Bounding an observable with 2-RDM conditions: 6 electrons in 6 orbitals of the molecule CC=CCO with its C1–C2 bond stretched to 3.20 Å

The molecule C₄H₈O (SMILES CC=CCO, with its heavy atoms numbered from the left), with its C1–C2 bond stretched from 1.49 to 3.20 Å. Bond lengths in Å: C2–C3 1.32; C2–H9 1.08. We keep 6 electrons in 6 atom-centred combinations of RHF/6-31G* orbitals, and freeze the other 34. They are 1 = sp(C2→H9), 2 = s(H9), 3 = sp(C1→C2), 4 = sp(C2→C1), 5 = p(C2), 6 = p(C3).

H = Σ h_pq E_pq + ½ Σ (pq|rs)(E_pq E_rs − δ_qr E_ps), where E_pq = a_p†a_q + b_p†b_q, and a and b annihilate up and down electrons. Our bounds are for this finite model, defined by these rounded integrals, with h_pq = h_qp, (pq|rs) = (qp|rs) = (rs|pq) and all others zero. Repulsion integrals under 2 were replaced by their mean field. All energies are in millihartree.
h11 = −2596, h22 = −1964, h33 = −1279, h44 = −2312, h55 = −2317, h66 = −1682, h12 = −426, h13 = 7, h14 = −69, h15 = −2, h23 = −3, h24 = 20, h25 = 1, h26 = 1, h34 = −12, h35 = −1, h36 = 1, h45 = −1, h56 = −120
(11|11) = 832, (11|22) = 506, (11|33) = 187, (11|44) = 557, (11|55) = 611, (11|66) = 313, (22|22) = 815, (22|33) = 152, (22|44) = 339, (22|55) = 375, (22|66) = 233, (33|33) = 563, (33|44) = 231, (33|55) = 188, (33|66) = 147, (44|44) = 610, (44|55) = 522, (44|66) = 303, (55|55) = 604, (55|66) = 338, (66|66) = 615
(12|12) = 13, (14|14) = 51, (15|15) = 73, (16|16) = 2, (24|24) = 9, (25|25) = 4, (34|34) = 6, (45|45) = 42, (46|46) = 2, (56|56) = 7
(11|12) = 7, (11|23) = −2, (11|24) = −2, (11|34) = −21, (11|56) = −20, (22|12) = 17, (22|13) = 2, (22|14) = −7, (22|23) = −5, (22|24) = −40, (22|34) = −6, (22|56) = −6, (33|13) = −2, (33|14) = 10, (33|23) = 3, (33|24) = 7, (33|34) = −13, (33|56) = −2, (44|12) = −13, (44|13) = −3, (44|14) = 21, (44|24) = 23, (44|34) = −12, (44|56) = −14, (55|12) = −8, (55|14) = −2, (55|23) = −2, (55|24) = 11, (55|34) = −15, (55|56) = −11, (66|12) = −5, (66|13) = 2, (66|14) = −25, (66|23) = −3, (66|24) = 8, (66|34) = −6, (66|56) = −12
(12|24) = −4, (13|14) = −5, (14|56) = −5, (15|16) = −8, (15|25) = 3, (15|45) = 21, (15|46) = −6, (16|45) = −5, (25|45) = 3, (45|46) = −4

We want two-sided bounds on A = d4, the probability that sp(C2→C1) is doubly occupied, in the lowest singlet. Which conditions matter for it? The variational 2-RDM (two-electron reduced density matrix) lower bound, or bootstrap, is a semidefinite program. Its unknowns are the one- and two-body moments (expectation values), and it minimizes ⟨H⟩ under conditions that the true state meets. The moments that it finds, the minimizer, need not be those of any state. They can be taken real, and averaged over spin rotations. We start with the sum rules ⟨N⟩ = 6, ⟨E_pq N⟩ = 6⟨E_pq⟩ and ⟨S²⟩ = 0, and with ⟨O†O⟩ ≥ 0 for every O that removes two electrons (the P condition), adds two (Q) or moves one (G). To bound A, we minimize ⟨A⟩ or ⟨−A⟩ instead, with the ceiling ⟨H⟩ ≤ −8255.32, which is just above the energy of the trial state. At each step we try further conditions, going on to larger ones, up to a limit, if none gains much. We shortlist them by their results, and from that list keep the cheapest that narrows the range at least nine tenths as much as the best. Tables also give the gain in the energy bound.

For orbital 1, say, α1 = a1†a1, β1 = b1†b1, α1′ = 1 − α1, n1 = E11, m1 = 2 − n1, q1 = n1 − 1, S1 is its spin, and s1 and d1 project on single and double occupation. A configuration lists the number of electrons in each orbital. We compare with a trial state, here the lowest singlet eigenvector, at −8255.329. Its main configurations, with their weights rounded down, are 111111 34.6%, 201111 16.0%, 021111 9.0%, 111120 7.8%, 111102 7.6%, 201102 4.2%. Numbers are computed in floating point unless they are called proved. Proved bounds are rounded outwards. Unproved energies and gains can be off by 1 in their last digit, as we round them so that they add up. Working uses the printed numbers, an expectation value given without working uses the unrounded moments, and a 0 may be a small number rounded.

The trial state has ⟨A⟩ = 0.0721. Adding λA to H, made Hermitian, would change its energy by λ⟨A⟩ − ½χλ² to second order, with χ = 0.366 per hartree. So actual states with a small extra energy g can shift ⟨A⟩ by about √(2χg). P, Q and G bound the energy by −8262.692, which is g = 7.372 below the ceiling, and that suggests a range of ±0.0735. Diagonalizing H + λA for all λ shows that actual singlet states within that g shift it by −0.0553 and +0.0902 at most.

Step 1. The range is 0.0158 to 0.1686, a width of 0.1528. We always look at the end that is further from the trial state's value. Here that is the upper end, the minimizer of ⟨−A⟩. We show a few of the moments, rounded, in units of 10⁻⁴. We mostly pick ones that differ a lot from the trial state's, or that A or a test below depends on.
moment | meaning | trial state | minimizer
d4 | sp(C2→C1) doubly occupied | 721 | 1686
q3 | excess electrons in sp(C1→C2) | −231 | −1016
q4 | excess electrons in sp(C2→C1) | 141 | 1150
s4 | sp(C2→C1) singly occupied | 8700 | 7777
q3q4 | excess electrons in sp(C1→C2) times excess electrons in sp(C2→C1) | −1155 | −1827
E43 | an electron from sp(C1→C2) to sp(C2→C1) | 6271 | 7095
E43n4 | an electron from sp(C1→C2) to sp(C2→C1), times electrons in sp(C2→C1) | 3449 | 4649
Against the trial state, the minimizer changes the terms of H that move no electrons by +10.31. Among the others, it saves most on moving an electron from sp(C1→C2) to sp(C2→C1) (−11.24).

In the first two steps we search separately for broken equations ⟨[H, E_pq]⟩ = 0, and may reserve a numbered test for one of them, even if other kinds of test promise more. To find the other numbered tests, we scan thousands of simple inequalities at the minimizer, and pick a few that it breaks, favouring short ones with a large estimated gain.

(1) An eigenstate's energy doesn't change to first order when sp(C2→C1) is rotated into sp(C1→C2), so ⟨[H, E34]⟩ = 0. We write out the commutator's largest terms, with the moments as plain numbers, and add the others last.
⟨[H, E34]⟩ = ⟨306 E43 − 367 E43n4 − 320 E43m3 − 370 E43q1 − 51 E13E41 − 187 E43q2 − 42 E53E45 + …⟩ = 306(0.7095) − 367(0.4649) − 320(0.4641) − 370(0.0928) − 51(−0.3951) − 187(−0.0856) − 42(−0.3205) + 29.9 ≈ −56.84, which is impossible.

Erdahl's T2 condition is ⟨O†O + OO†⟩ ≥ 0 for any sum O of products of a creator followed by two annihilators. The three-body terms cancel.
(2) This tests the spins and occupations of sp(C1→C2), sp(C2→C1) and p(C2) with the T2 operators u = b4†a3a4 and v = b5†a3a5, writing (u,v) for ⟨u†v + vu†⟩.
(u,u) = ⟨α3α4β4′ + α3′α4′β4⟩ = ⟨β4 + α3α4 − α3β4 − α4β4⟩ = 5575 + 128 − 4025 − 1686 = −8, which is already impossible
(v,v) = ⟨α3α5β5′ + α3′α5′β5⟩ = ⟨β5 + α3α5 − α3β5 − α5β5⟩ = 4805 + 1973 − 2482 − 1395 = 2901
(u,v) = ⟨−a4†b5†b4a5⟩ = 468
For O = 6u − v, (O,O) = 36(−8) + 2901 − 12(468) = −3003, which is impossible. The trial state gives 761.

(3) X = α3 + β3 + α4 − 1 takes integer values, so X(X − 1) ≥ 0.
⟨½X(X − 1)⟩ = ⟨1 − α3 − β3 − α4 + α3β3 + α3α4 + β3α4⟩ = 10000 − 4492 − 4492 − 5575 + 388 + 128 + 4025 = −18, which is impossible. The trial state gives 8.1.

T1 is like T2, but for products of three annihilators. T2′ extends T2 by letting each of its two squares add its own single annihilators, on any of the same orbitals, to O. Braces limit O to some orbitals. Three sets in braces give the orbitals for each of O's three factors. The Brillouin conditions are ⟨[H, E_pq]⟩ = 0, which holds in any eigenstate.
A condition's cost is its number of Lagrange multipliers: one for an equation or inequality, and r(r + 1)/2 for each spin block with r rows, which makes 2034 for P, Q and G.
To search for good orbitals for a type of condition, we estimate the gains of many choices for the end that we look at, solve with up to three of the most promising, and list the best for that end. Other candidates may just take the orbitals of a numbered test. In all we solve with 12 conditions, and list 8.
condition | cost | energy gain | least ⟨A⟩ | greatest ⟨A⟩ | width
(1) alone | 1 | 0.000 | 0.0259 | 0.1499 | 0.1240
(2) alone | 1 | 0.458 | 0.0179 | 0.1654 | 0.1475
(2) with any coefficients | 3 | 0.490 | 0.0179 | 0.1653 | 0.1474
Brillouin conditions | 15 | 0.000 | 0.0270 | 0.1487 | 0.1217
(3) for every choice of orbitals | 30 | 0.005 | 0.0158 | 0.1676 | 0.1518
T1 on {4,5,6} | 37 | 0.745 | 0.0179 | 0.1603 | 0.1424
T2 on {5,6}†{4}{5,6} | 46 | 0.712 | 0.0178 | 0.1625 | 0.1447
T2′ on {5,6}†{3}{3,4} | 108 | 0.805 | 0.0181 | 0.1654 | 0.1473
The Brillouin conditions close 0% of the energy gap, but 20% of the range. We keep (1) alone.

Step 2. We look at the upper end, the minimizer of ⟨−A⟩.
moment | meaning | trial state | minimizer
d4 | sp(C2→C1) doubly occupied | 721 | 1499
q4 | excess electrons in sp(C2→C1) | 141 | 676
s4 | sp(C2→C1) singly occupied | 8700 | 7679
q4q5 | excess electrons in sp(C2→C1) times excess electrons in p(C2) | −125 | −625
E43 | an electron from sp(C1→C2) to sp(C2→C1) | 6271 | 7084

(4) The spin of sp(C1→C2) can couple to sp(C2→C1) only while that holds one electron, and S3·S4 is −¾ in a singlet and ¼ in a triplet. So S3·S4 ≥ −¾ s4.
⟨¾ s4 + S3·S4⟩ = ¾(7679) + (−5808) ≈ −49, which is impossible. The trial state gives 92.

(5) This tests the amplitude for moving two electrons from sp(C1→C2) and p(C2) to sp(C2→C1) and p(C3) with the T1 operators u = b4a5a6, v = a4b5a6 and w = a3a5b5.
(u,u) = ⟨β4α5α6 + β4′α5′α6′⟩ = ⟨1 − β4 − α5 − α6 + β4α5 + β4α6 + α5α6⟩ = −19, which is already impossible
(v,v) = ⟨α4β5α6 + α4′β5′α6′⟩ = ⟨1 − α4 − β5 − α6 + α4β5 + α4α6 + β5α6⟩ = 2845
(w,w) = ⟨α3α5β5 + α3′α5′β5′⟩ = ⟨1 − α3 − α5 − β5 + α3α5 + α3β5 + α5β5⟩ = 1798
(u,v) = ⟨−a4†b5†b4a5⟩ = 491
(u,w) = ⟨−a6†b4†b5a3⟩ = −168
(v,w) = ⟨−a4†a6†a5a3⟩ = −1858
For O = 7u − 2v − w, (O,O) = 49(−19) + 4(2845) + 1798 − 28(491) − 14(−168) + 4(−1858) = −6581, which is impossible. The trial state gives 1708.

Doublet or quartet limits O to that spin.
We solve with 15 conditions, and list 8.
condition | cost | energy gain | least ⟨A⟩ | greatest ⟨A⟩ | width
(4) alone | 1 | 0.000 | 0.0259 | 0.1494 | 0.1235
(5) with any coefficients | 6 | 0.740 | 0.0283 | 0.1431 | 0.1148
Brillouin conditions | 15 | 0.000 | 0.0270 | 0.1487 | 0.1217
(4) for every choice of orbitals | 30 | 0.000 | 0.0259 | 0.1494 | 0.1235
quartet T2 on {3,5,6} | 45 | 0.474 | 0.0269 | 0.1419 | 0.1150
quartet T1 on {1,2,3,4,5} | 55 | 0.150 | 0.0261 | 0.1480 | 0.1219
T1 on {3,5,6}{3,5,6}{4,5,6} | 163 | 1.567 | 0.0300 | 0.1329 | 0.1029
T2 on {5,6}†{3,4}{5,6} | 172 | 1.430 | 0.0300 | 0.1398 | 0.1098
The Brillouin conditions close 0% of the energy gap, and 2% of the range. We keep T1 on {3,5,6}{3,5,6}{4,5,6}.

Step 3. We look at the upper end, the minimizer of ⟨−A⟩.
moment | meaning | trial state | minimizer
d4 | sp(C2→C1) doubly occupied | 721 | 1329
q5 | excess electrons in p(C2) | −36 | −396
s4 | sp(C2→C1) singly occupied | 8700 | 7902
S1·S5 | spin correlation of sp(C2→H9) and p(C2) | 189 | 286
E43 | an electron from sp(C1→C2) to sp(C2→C1) | 6271 | 7301

(6) This tests the amplitude for moving two electrons from sp(C2→H9) and p(C2) to sp(C2→C1) and p(C3) with the T1 operators u = a1a2b5, v = a2a4b6 and w = b1a2a5.
(u,u) = ⟨α1α2β5 + α1′α2′β5′⟩ = ⟨1 − α1 − α2 − β5 + α1α2 + α1β5 + α2β5⟩ = 30
(v,v) = ⟨α2α4β6 + α2′α4′β6′⟩ = ⟨1 − α2 − α4 − β6 + α2α4 + α2β6 + α4β6⟩ = 2605
(w,w) = ⟨β1α2α5 + β1′α2′α5′⟩ = ⟨1 − β1 − α2 − α5 + β1α2 + β1α5 + α2α5⟩ = 2730
(u,v) = ⟨−a4†b6†b5a1⟩ = −328
(u,w) = ⟨−a1†b5†b1a5⟩ = 191
(v,w) = ⟨a4†b6†b1a5⟩ = 7
For O = 16u + 2v − w, (O,O) = 256(30) + 4(2605) + 2730 + 64(−328) − 32(191) − 4(7) = −6302, which is impossible. The trial state gives 3982.

We can ask that a few orbitals have a positive reduced density matrix, with only the electron numbers and spins that the other orbitals can complete. Its higher moments are new unknowns, shared with any other condition on those orbitals.
We solve with 27 conditions, and list 10. From a long list like this one we also drop some at random, but never the best of all for that end.
condition | cost | energy gain | least ⟨A⟩ | greatest ⟨A⟩ | width
Brillouin conditions | 15 | 0.000 | 0.0311 | 0.1315 | 0.1004
T1 on {2}{1,4}{5,6} | 46 | 0.664 | 0.0320 | 0.1281 | 0.0961
T1 on {1,2,4,5} | 220 | 1.256 | 0.0338 | 0.1228 | 0.0890
T2 on {1,2,3}†{1,4}{2,4} | 276 | 0.141 | 0.0306 | 0.1301 | 0.0995
density matrices of {1,2,3}, {1,2,4} and {1,2,5} | 315 | 1.425 | 0.0345 | 0.1221 | 0.0876
T2′ on {1,2,4} | 606 | 0.349 | 0.0310 | 0.1288 | 0.0978
T2′ on {1,2}†{1,2,3}{1,3,4} | 744 | 0.573 | 0.0316 | 0.1266 | 0.0950
T1 on {1,2,4,5,6} | 875 | 3.059 | 0.0420 | 0.1099 | 0.0679
quartet T2 on {1,2,4,5,6} | 1275 | 2.098 | 0.0381 | 0.1176 | 0.0795
T2 on {1,2,4,5}†{1,5,6}{2,5,6} | 1896 | 1.440 | 0.0354 | 0.1242 | 0.0888
We keep T1 on {1,2,4,5,6}.

Step 4. We look at the upper end, the minimizer of ⟨−A⟩.
moment | meaning | trial state | minimizer
d4 | sp(C2→C1) doubly occupied | 721 | 1099
s3 | sp(C1→C2) singly occupied | 8829 | 8318
s4 | sp(C2→C1) singly occupied | 8700 | 8146
q3q4 | excess electrons in sp(C1→C2) times excess electrons in sp(C2→C1) | −1155 | −1658
E43 | an electron from sp(C1→C2) to sp(C2→C1) | 6271 | 7264

(7) This tests the amplitude for moving an electron from sp(C2→H9) to sp(C1→C2) with the T1 operators u = a3b3a4, v = b1a3a4 and w = a1a3b4.
(u,u) = ⟨α3β3α4 + α3′β3′α4′⟩ = ⟨1 − α3 − β3 − α4 + α3β3 + α3α4 + β3α4⟩ = 12
(v,v) = ⟨β1α3α4 + β1′α3′α4′⟩ = ⟨1 − β1 − α3 − α4 + β1α3 + β1α4 + α3α4⟩ = 54
(w,w) = ⟨α1α3β4 + α1′α3′β4′⟩ = ⟨1 − α1 − α3 − β4 + α1α3 + α1β4 + α3β4⟩ = 4006
(u,v) = ⟨b3†b1 − b3†b1α3 − b3†b1α4⟩ = −30
(u,w) = ⟨a4†b3†b4a1⟩ = 198
(v,w) = ⟨−a1†b4†b1a4⟩ = 47
For O = 18u + 9v − w, (O,O) = 324(12) + 81(54) + 4006 + 324(−30) − 36(198) − 18(47) = −5426, which is impossible. The trial state gives 4126.

We solve with 29 conditions, and list 10.
condition | cost | energy gain | least ⟨A⟩ | greatest ⟨A⟩ | width
(7) alone | 1 | 0.048 | 0.0423 | 0.1095 | 0.0672
Brillouin conditions | 15 | 0.030 | 0.0430 | 0.1083 | 0.0653
T2 on {1,2} | 39 | 0.000 | 0.0420 | 0.1099 | 0.0679
doublet T1 on {1,2,3,4} | 210 | 0.555 | 0.0449 | 0.1050 | 0.0601
T1 on {1,2,3,4} | 220 | 0.555 | 0.0449 | 0.1050 | 0.0601
doublet T1 on {1,2,3,4,6} | 820 | 0.664 | 0.0456 | 0.1042 | 0.0586
T1 on {1,2,3,4,6} | 875 | 0.664 | 0.0456 | 0.1042 | 0.0586
T2 on {1,2,3,4}†{1,2,3}{2,3,4} | 1896 | 0.502 | 0.0450 | 0.1062 | 0.0612
T2 on {1,2,3,4} | 2380 | 0.560 | 0.0454 | 0.1058 | 0.0604
all of T1 | 2695 | 1.411 | 0.0502 | 0.0964 | 0.0462
We keep all of T1.

Step 5. We look at the upper end, the minimizer of ⟨−A⟩.
moment | meaning | trial state | minimizer
d4 | sp(C2→C1) doubly occupied | 721 | 964
s3 | sp(C1→C2) singly occupied | 8829 | 8482
s4 | sp(C2→C1) singly occupied | 8700 | 8330
E41 | an electron from sp(C2→H9) to sp(C2→C1) | 1087 | 1177
E43 | an electron from sp(C1→C2) to sp(C2→C1) | 6271 | 6990

The stability condition is ⟨[O†, [H, O]]⟩ ≥ 0 for every combination O of the E_pq, which keeps N and S and so can't lower the energy.
We solve with 16 conditions, and list 10.
condition | cost | energy gain | least ⟨A⟩ | greatest ⟨A⟩ | width
Brillouin conditions | 15 | 0.000 | 0.0508 | 0.0956 | 0.0448
T2′ on {1,2,3} | 606 | 0.000 | 0.0502 | 0.0964 | 0.0462
stability condition | 666 | 0.000 | 0.0502 | 0.0964 | 0.0462
density matrix of {1,2,4,5} | 860 | 0.284 | 0.0528 | 0.0935 | 0.0407
T1 on {1,2,3,4,5} | 875 | 0.000 | 0.0502 | 0.0964 | 0.0462
quartet T2 on {1,3,4,5,6}†{1,3,4,5}{2,3,4,5} | 1275 | 0.100 | 0.0509 | 0.0953 | 0.0444
density matrices of {1,2,4,5} and {2,3,4,6} | 1720 | 0.570 | 0.0559 | 0.0907 | 0.0348
T2 on {2,3,4,5,6}†{3,4}{2,3,5,6} | 3480 | 0.085 | 0.0515 | 0.0960 | 0.0445
T2′ on {1,3,4,5,6}†{1,3,5,6}{1,3,4,5,6} | 9790 | 0.482 | 0.0549 | 0.0918 | 0.0369
T2′ on {1,3,4,5,6} | 10455 | 0.506 | 0.0553 | 0.0917 | 0.0364
We keep the density matrices of {1,2,4,5} and {2,3,4,6}.

For comparison, we add whole conditions to P, Q and G in place of ours.
condition | cost | energy gap | width | width with the Brillouin conditions too
all of T1 | 2695 | 1.326 | 0.0627 | 0.0448
all of T2′ | 30201 | 0.191 | 0.0242 | 0.0172

For the conditions that we kept, the Lagrange multipliers write A and −A as constants plus terms with nonnegative expectation values (sum-of-squares certificates, too long to print). Rounding them and the trial state, checking in exact arithmetic and rounding the result outwards proves 0.0559 ≤ ⟨A⟩ ≤ 0.0907.